Ground state of 6 particles with the Riesz repulsion 1/r² on a prolate spheroid

6 identical classical particles lie on the spheroid ρ² + (z/3)² = 1 (ρ is the distance from the z axis). Each of the 15 pairs adds v = 1/r², with r the straight-line distance. Enclose the lowest energy E₀ over all configurations.

Bounds, including the cost of any other n, are rounded outwards (lower ones down, upper ones up) after allowing for numerical error, which can move even a round value. Gaps come from the printed bounds.

The tangent in r² at r = 4.65 gives v ≥ 0.092496 − 0.0021389r² (rounded outwards). All points lie in a ball of squared radius 9, so Σ_pairs r² ≤ 324, and E₀ ≥ 0.69. A regular 6-gon at ρ = 1 has the distances 1, 1.732, 2. Unrounded, they give v = 1.000, 0.3333, 0.2500, so E₀ ≤ 8.76.

The best of 600 numerical descents (point group D2d), with its particles grouped by place on the meridian, and with distances and energies from the unrounded positions:
particles | ρ | z | azimuths φ (°) | nearest r | Σv within
1 | 0 | 3 | – | 2.151 | 0
2 | 0.935 | 1.063 | 0 180 | 1.87 | 0.285876
2 | 0.935 | −1.063 | 90 270 | 1.87 | 0.285876
1 | 0 | −3 | – | 2.151 | 0
Pairs between rows add 0.432209 (1 with 2), 0.115071 (1 with 3), 0.027778 (1 with 4), 0.638278 (2 with 3), 0.115071 (2 with 4), 0.432209 (3 with 4). The total, verified and rounded up, gives E₀ ≤ 2.33237.

Let K(x, x′) = Σ_m K_m(s, s′) cos m(φ − φ′), s being the place on the meridian. If each K_m is a positive semidefinite form in a few functions of s, then Σ_ij K, with i = j included, is a sum of squares. Subtracting it and sharing the one-body terms among the pairs gives E₀ ≥ 15 min [v − 2K(x, x′) + W(x) + W(x′)] with W = −K(x, x)/5. With functions adapted to the trial configuration above, a semidefinite program picks K at sampled positions, and the minimum is then bounded rigorously on small cells that cover all positions. Its dual, the relaxed optimum, is a pair distribution that no configuration need have. The table gives its (uncertified) particle count and mean z in zones cut midway between the rows above. Gaps are relative to 6a|v′(a)| = 3.43, with a = 1.87 the median nearest distance.
functions for m = 0, 1, … | relaxed optimum | lower bound | gap | seconds
4 1 | 1.74 at 2.99, 1.25 at 0.75, 1.25 at −0.73, 1.76 at −2.99 | 1.827 | 15% | 5.1
5 2 | 1.36 at 2.83, 1.65 at 0.77, 1.64 at −0.78, 1.35 at −2.83 | 2.2706 | 1.8% | 5.0
7 4 2 | 1 at 3, 2 at 1.06, 2 at −1.06, 1 at −3 | 2.33168 | 0.020% | 8.5
9 7 5 2 | 1 at 3, 2 at 1.06, 2 at −1.06, 1 at −3 | 2.33196 | 0.012% | 7.8

Most of the best kernel's gap of 0.00041 is lost in passing from sampled positions to whole cells.

The number n of particles with |z| < 3 cos(π/4) ≈ 2.121 is 4 in the trial and 4 in the best kernel's relaxed optimum. Once n is fixed, pairs with two, one or no particles there can have separate minima. For n = 4 a new kernel gives 6 × 0.16446469 + 8 × 0.15508116 + 1 × 0.10448574 ≥ 2.33192. One more kernel is made for n = 0 to 3 together and one for n = 5 to 6 together (23 s in all), and each n takes the best bound from any kernel, the earlier ones included:
n | E, at least
0 to 1 | 2.90006
2 | 2.66499
3 | 2.46189
4 | 2.33196
5 | 2.55655
6 | 2.69265
Every ground state thus has n = 4, and any other n costs at least 0.12 more. In all, 2.33196 ≤ E₀ ≤ 2.33237, a gap of 0.012% against the tangent's 48%.